Handy–Bessis bounds for a superconducting island with Josephson energy −6 cos 2φ + 6 sin 3φ

A superconducting island has H = 4n² + V in units of its charging energy e²/2C, with V = −6 cos 2φ + 6 sin 3φ. The phase φ has period 2π, and n = −i d/dφ counts Cooper pairs, with no cut-off. V has local minima of −9.81 at φ ≈ −2.77 and −0.369; a local minimum of 0 at φ ≈ 1.57; local maxima of 4.25 at φ ≈ 0.767 and 2.37; a local maximum of 12.0 at φ ≈ −1.57. Bound the lowest level, E₀.

Bounds, including derived ones, are rounded outwards (lower ones down, upper ones up). Widths come from the printed numbers.

The lowest state has no node, so cₜ = ∫ψ cos tφ dφ and sₜ = ∫ψ sin tφ dφ are the moments of a positive measure. For a test function h, (H − E)h = R with
  R = −4h″ + (−6 cos 2φ + 6 sin 3φ − E)h.
At E = E₀, ∫Rψ dφ = 0. Taking h = cos tφ and sin tφ gives
  −3cₜ₊₂ + [4t² − E]cₜ − 3cₜ₋₂ + 3sₜ₊₃ − 3sₜ₋₃ = 0
  −3cₜ₊₃ + 3cₜ₋₃ − 3sₜ₊₂ + [4t² − E]sₜ − 3sₜ₋₂ = 0
With c₀ = 1, in terms of E, c₁, s₁, c₂, s₂ and c₃,
  s₃ = (E + 6c₂)/6
  c₄ = (−E + 14s₁ − 2Es₁)/6
  s₄ = (−c₁ + Ec₁ − 3s₂ + 3c₃)/3
  c₅ = (4c₁ − Ec₁ + 19s₂ − Es₂ − 3c₃)/3
  s₅ = (6 − E + 8s₁ − 2Es₁ − 32c₂ + 2Ec₂)/6

Their Toeplitz matrix must be positive. Where that fails, some h has R > 0, which the integral above forbids at E₀. The table has the best bounds found as more moments are used, each with an exactly checked h. Diagonalization guides the search for E. The interval's width is relative to the first excitation energy, E₁ − E₀ ≈ 1.64.

moments up to | matrix size | E₀ | width | seconds
harmonic 4 | 5 | [−9.03, 5.47] | 8.8 | 0.02
harmonic 6 | 7 | [−3.11, 0.08] | 1.9 | 0.02
harmonic 8 | 9 | [−2.08, −1.19] | 0.54 | 0.03
harmonic 10 | 11 | [−1.71, −1.60] | 0.067 | 0.05
harmonic 12 | 13 | [−1.6576, −1.6542] | 0.0021 | 0.07
harmonic 14 | 15 | [−1.65595, −1.65582] | 7.9×10⁻⁵ | 0.1
harmonic 16 | 17 | [−1.6558912, −1.6558820] | 5.6×10⁻⁶ | 0.1
harmonic 20 | 21 | [−1.65588662, −1.65588661] | 6.1×10⁻⁹ | 0.3

Perturbation theory about the free island multiplies its lowest state by 1 + h₁ + h₂ + …, with
  h₁ = (9 cos 2φ − 4 sin 3φ)/24
  h₂ = (−46800 sin φ + 2025 cos 4φ − 1872 sin 5φ − 400 cos 6φ)/115200
Its energy term vanishes at order 3. Its partial sums, of the terms as rounded, compare with the best bounds on E₀ as follows.

order | energy term | sum | (sum − nearer bound)/(E₁ − E₀)
0 and 1 | 0 | 0 | 1.0
2 | −1.625 | −1.62500 | 0.019
4 | ≈ −0.21721 | −1.84221 | −0.11
5 | 2205/8192 ≈ 0.26917 | −1.57304 | 0.051
6 | ≈ −0.09095 | −1.66399 | −0.0049

Let E* be the lowest level for V = −3 cos 2φ + 6 sin 3φ. With test functions h,
  R = −4h″ + (−3 cos 2φ + 6 sin 3φ − E)h
  −1.5cₜ₊₂ + [4t² − E]cₜ − 1.5cₜ₋₂ + 3sₜ₊₃ − 3sₜ₋₃ = 0
  −3cₜ₊₃ + 3cₜ₋₃ − 1.5sₜ₊₂ + [4t² − E]sₜ − 1.5sₜ₋₂ = 0
  s₃ = (E + 3c₂)/6
  c₄ = (−E + 22s₁ − 4Es₁ + 9c₂)/12
  s₄ = (−5c₁ + 2Ec₁ − 6s₂ + 3c₃)/6
Moments up to harmonic 20 put E* in [−0.81441694, −0.81441693], and E* − E₀ in [0.84146967, 0.84146969].